TM gap above band 1 of a square photonic crystal of round rods, with plane group p4mm

Light in the plane of an infinite crystal obeys −∇²E = (2πν)² εE, for the field perpendicular to the plane, where ν is 1 over the vacuum wavelength. The cell is spanned by perpendicular vectors of length 1. With centres in fractional coordinates, ε = 4 in a disc of radius 0.21 centred at (1/2, 1/2); and ε = 1 elsewhere. Bound max ν₁(k) and min ν₂(k) over the Brillouin zone.

Bounds, including that on |k|, are rounded outwards (lower ones down, upper ones up). So are the percentages that bound gap/midgap, which come from the printed bounds on ν.

Wave vectors are listed in the reciprocal basis, so exp(2πi G·r) is periodic for integers G = (h, j), and |G|² = h² + j². The discs fill f = π×0.21² ≈ 0.1385 of the cell. So ε has mean 1.416 and Fourier coefficients 3 × f F S, where F = 2J₁(x)/x at x = 2π|G| × radius, and S is the mean of exp(−2πi G·r) over the centres. These are the first few, with each entry calculated from unrounded values:

G | G² | x | F | S | coefficient
(1, 0) | 1 | 1.32 | 0.798 | −1 | −0.332
(1, 1) | 2 | 1.87 | 0.624 | 1 | 0.259
(2, 0) | 4 | 2.64 | 0.348 | 1 | 0.145
(2, 1) | 5 | 2.95 | 0.242 | −1 | −0.101
(2, 2) | 8 | 3.73 | 0.022 | 1 | 0.009
(3, 0) | 9 | 3.96 | −0.025 | −1 | 0.011
(3, 1) | 10 | 4.17 | −0.062 | 1 | −0.026

Write [g] for a function's matrix in the kept plane waves. Ritz's method, with [ε], gives upper bounds. By Cauchy–Schwarz, multiplication by a positive g is at least the operator that is [1/g]⁻¹ on those waves and 0 on the rest. Apply that to g = c − ε, with a constant c > 4. The omitted waves then decouple and see ε = c. So replacing [ε] by c − [1/g]⁻¹ gives lower bounds, so long as each omitted wave has |k + G|² ≥ cν².

For example, at k = (1/2, 0) keep the two waves with |k + G|² = 0.25, the next having 1.25. The better standing wave puts 0.1385 + 0.1105 of its square in the discs, so ν₁² ≤ 0.25/(0.2490×4 + 0.7510×1), or ν₁ ≤ 0.379. For ν = 0.353, c ≈ 10.03, and the replacement's larger eigenvalue is c − 1/(0.2490×0.16584 + 0.7510×0.11074) ≈ 1.995, at most |k|²/ν² ≈ 2.006. So ν₁ ≥ 0.353 there.

Symmetry and time reversal leave 1/8 of the zone, a triangle with corners Γ = (0, 0), X = (1/2, 0) and M = (1/2, 1/2). There |k| ≤ 0.708, so c = (least omitted |G| − 0.708)²/0.75², rounded down, serves up to ν = 0.75. Where a coarse search puts the edges:

waves | next G² | c | ν₁ at M | ν₂ at X | time
13 | 5 | 4.15 | [0.389, 0.453] | [0.429, 0.479] | 6 ms
45 | 16 | 19.2 | [0.4455, 0.4479] | [0.4757, 0.4768] | 9 ms
137 | 45 | 64 | [0.44733, 0.44767] | [0.47655, 0.47672] | 36 ms
349 | 113 | 175 | [0.447565, 0.447640] | [0.476665, 0.476701] | 0.3 s

With 349 waves, the symmetry points and corners have:

k | vacuum ν² | ν₁ | ν₂
Γ | 0, 1 (×4) | [0.000, 0.001] | [0.707, 0.708]
X | 1/4 (×2) | [0.364, 0.365] | [0.476, 0.477]
M | 1/2 (×4) | [0.447, 0.448] | [0.641, 0.642]

The quadratic form is convex in k. So on a triangle, the top Ritz value in the centre's lowest state is greatest at a corner, and bounds ν₁ from above. Five triangles give ν₁ ≤ 0.4616:

corners | its ν there
Γ, X, (1/4, 1/4) | 0.0406, 0.4107, 0.2917
(1/4, 1/4), X, (1/2, 1/4) | 0.3107, 0.3840, 0.4242
(1/4, 1/4), (1/2, 1/4), (3/8, 3/8) | 0.3061, 0.4257, 0.4099
(3/8, 3/8), (1/2, 1/4), (1/2, 3/8) | 0.4172, 0.4068, 0.4379
(3/8, 3/8), (1/2, 3/8), M | 0.4226, 0.4362, 0.4616

For ν₂, take the lower-bound form, replace it by its tangent in k at the centre, and add a large penalty, of rank one, on its own lowest state there. The least eigenvalue is then at most ν₂², and concave in k, so it's least at a corner. Five triangles give ν₂ ≥ 0.4291:

corners | its ν there
Γ, (1/4, 0), (1/4, 1/4) | 0.6914, 0.6040, 0.5931
(1/4, 0), (3/8, 1/8), (1/4, 1/4) | 0.6014, 0.5351, 0.6035
(1/4, 0), X, (3/8, 1/8) | 0.5975, 0.4360, 0.5365
(1/4, 1/4), X, (1/2, 1/4) | 0.5847, 0.4291, 0.5027
(1/4, 1/4), (1/2, 1/4), M | 0.5646, 0.5098, 0.5891

Now bisect the worst cell repeatedly, each half keeping its parent's bound if that is better.

triangles | max ν₁ ≤ | min ν₂ ≥ | gap/midgap ≥ | time
1 + 1 | 0.5596 | 0.3970 | not proved | 0.1 s
5 + 5 | 0.4616 | 0.4291 | not proved | 0.6 s
20 + 20 | 0.4477 | 0.4756 | 6.0% | 2.4 s
20 + 80 | 0.4477 | 0.4766 | 6.2% | 7.9 s

So 0.4477 < ν < 0.4766 has no TM mode. Conversely ν₁ ≥ 0.447565 at M and ν₂ ≤ 0.476701 at X, which encloses both edges and limits the ratio to 6.4%. Before rounding, the cutoff's uncertainty in those two levels makes up nearly all of the enclosures' combined width. Those two Ritz states hold 83% and 14% of their electric energy where ε = 4.

TE modes fill this gap: band 1 runs from 0 at Γ to above 0.618 at M.

With 145 waves and other sizes:

radius | max ν₁ | min ν₂
0.18 | [0.476, 0.478] | [0.486, 0.488]
0.2 | [0.456, 0.457] | [0.480, 0.481]
0.22 | [0.438, 0.440] | [0.471, 0.473]
0.24 | [0.423, 0.425] | [0.461, 0.463]

Raising ε anywhere lowers every frequency, so 0.457 < ν < 0.471 stays free of TM modes even if each radius errs independently by up to 0.01.